Where the heavier nuclei go in LiHeH₂⁶⁺ as a piece of the face-centred cubic lattice

Sites 1–4 are fixed at (0,1,1), (1,0,1), (1,1,0) and (1,1,2), in units of 1.4/√2. Arrangement I has Li on 1 and He on 2; II has Li on 1 and He on 3; III has Li on 3 and He on 1; IV has Li on 3 and He on 4. The other sites hold protons. An electron in ℝ³ has H = −½Δ − Σ Zᵢ/rᵢ in atomic units, Zᵢ being the 4 charges and rᵢ its distances to them. How do I, II, III and IV rank by the ground energy E, and by E + U with the nuclear repulsion U?

Bounds are rounded outwards (lower ones down, upper ones up). Differences and the percentage come from the printed bounds.

First, each one's point group, its repulsion, and the upper bound from an atomic orbital exp(−Zᵢrᵢ) on the best site:
I (Cs): U = 16/1.4 + 1/√3.92 is in [11.93364, 11.93365]. Site 1 feels the potential 4/1.4 ≈ 2.86, and gives E ≤ −7.35.
II (C₁): U = 15/1.4 + 2/√3.92 is in [11.72443, 11.72444]. Site 1 is as in I.
III (C₁): U = 14/1.4 + 3/√3.92 is in [11.51522, 11.51523]. Site 3 feels the potential 3/1.4 + 1/1.98 ≈ 2.65, and gives E ≤ −7.14.
IV (Cs): U = 11/1.4 + 6/√3.92 is in [10.88760, 10.88761]. Site 3 feels the potential 2/1.4 + 2/1.98 ≈ 2.44, and gives E ≤ −6.93.

By Lieb's monotonicity theorem, E can't fall if none of the 6 distances shrinks. No matching of equal nuclei does that for any two of I, II, III and IV.

Write E = −k²/2. Relative to −½Δ + k²/2, each k/rᵢ has the eigenvalue 1/n on the nth shell of Sturmians (hydrogen orbitals with exponent k) about its site. Raising these to 1/(N+1) past shell N can only strengthen the attraction, and dropping them only weaken it, so finite matrices enclose E (Birman–Schwinger). The table has these enclosures, and how many of the 6 pairs they order.
N | I | II | III | IV | by E | by E+U | time
2 | [−9.43, −5.34] | [−9.43, −5.30] | [−9.42, −5.20] | [−9.41, −4.96] | 0 | 0 | 0.1 s
4 | [−7.84, −6.95] | [−7.83, −6.91] | [−7.72, −6.65] | [−7.57, −6.27] | 0 | 0 | 0.1 s
6 | [−7.59, −7.26] | [−7.58, −7.24] | [−7.42, −7.01] | [−7.21, −6.71] | 2 | 1 | 0.3 s
9 | [−7.51, −7.38] | [−7.49, −7.36] | [−7.32, −7.16] | [−7.08, −6.89] | 5 | 5 | 2.2 s

N = 9 leaves open I/II in E, and II/III in E + U. The ground state is invariant under its point group, and the same shells give a floor ρ under the second invariant level. So an invariant Gaussian trial function with variance σ² has Temple's E ≥ ⟨H⟩ − σ²/(ρ − ⟨H⟩).
I: 277 functions (8.3 s) give E ≤ ⟨H⟩ ≤ −7.455105 and σ² ≤ 0.000663; with ρ = −5.45, E(I) ≥ −7.455105 − 0.000663/2.005105 ≥ −7.45544.
II: 452 functions (10 s) give E ≤ ⟨H⟩ ≤ −7.439868 and σ² ≤ 0.000681; with ρ = −5.28, E(II) ≥ −7.439868 − 0.000681/2.159868 ≥ −7.44019.
III: 452 functions (11 s) give E ≤ ⟨H⟩ ≤ −7.251838 and σ² ≤ 0.000600; with ρ = −5.46, E(III) ≥ −7.251838 − 0.000600/1.791838 ≥ −7.25218.

With the best bounds above, the differences in E are II − I in [0.01491, 0.01558], III − II in [0.18768, 0.18836] and IV − III in [0.17, 0.33]. So I < II < III < IV. The widest enclosure is 40% of the least difference between I and IV, 0.375105. The differences in E + U are III − IV in [0.30, 0.46], II − III in [0.02084, 0.02154] and I − II in [0.19362, 0.19431]. So IV < III < II < I.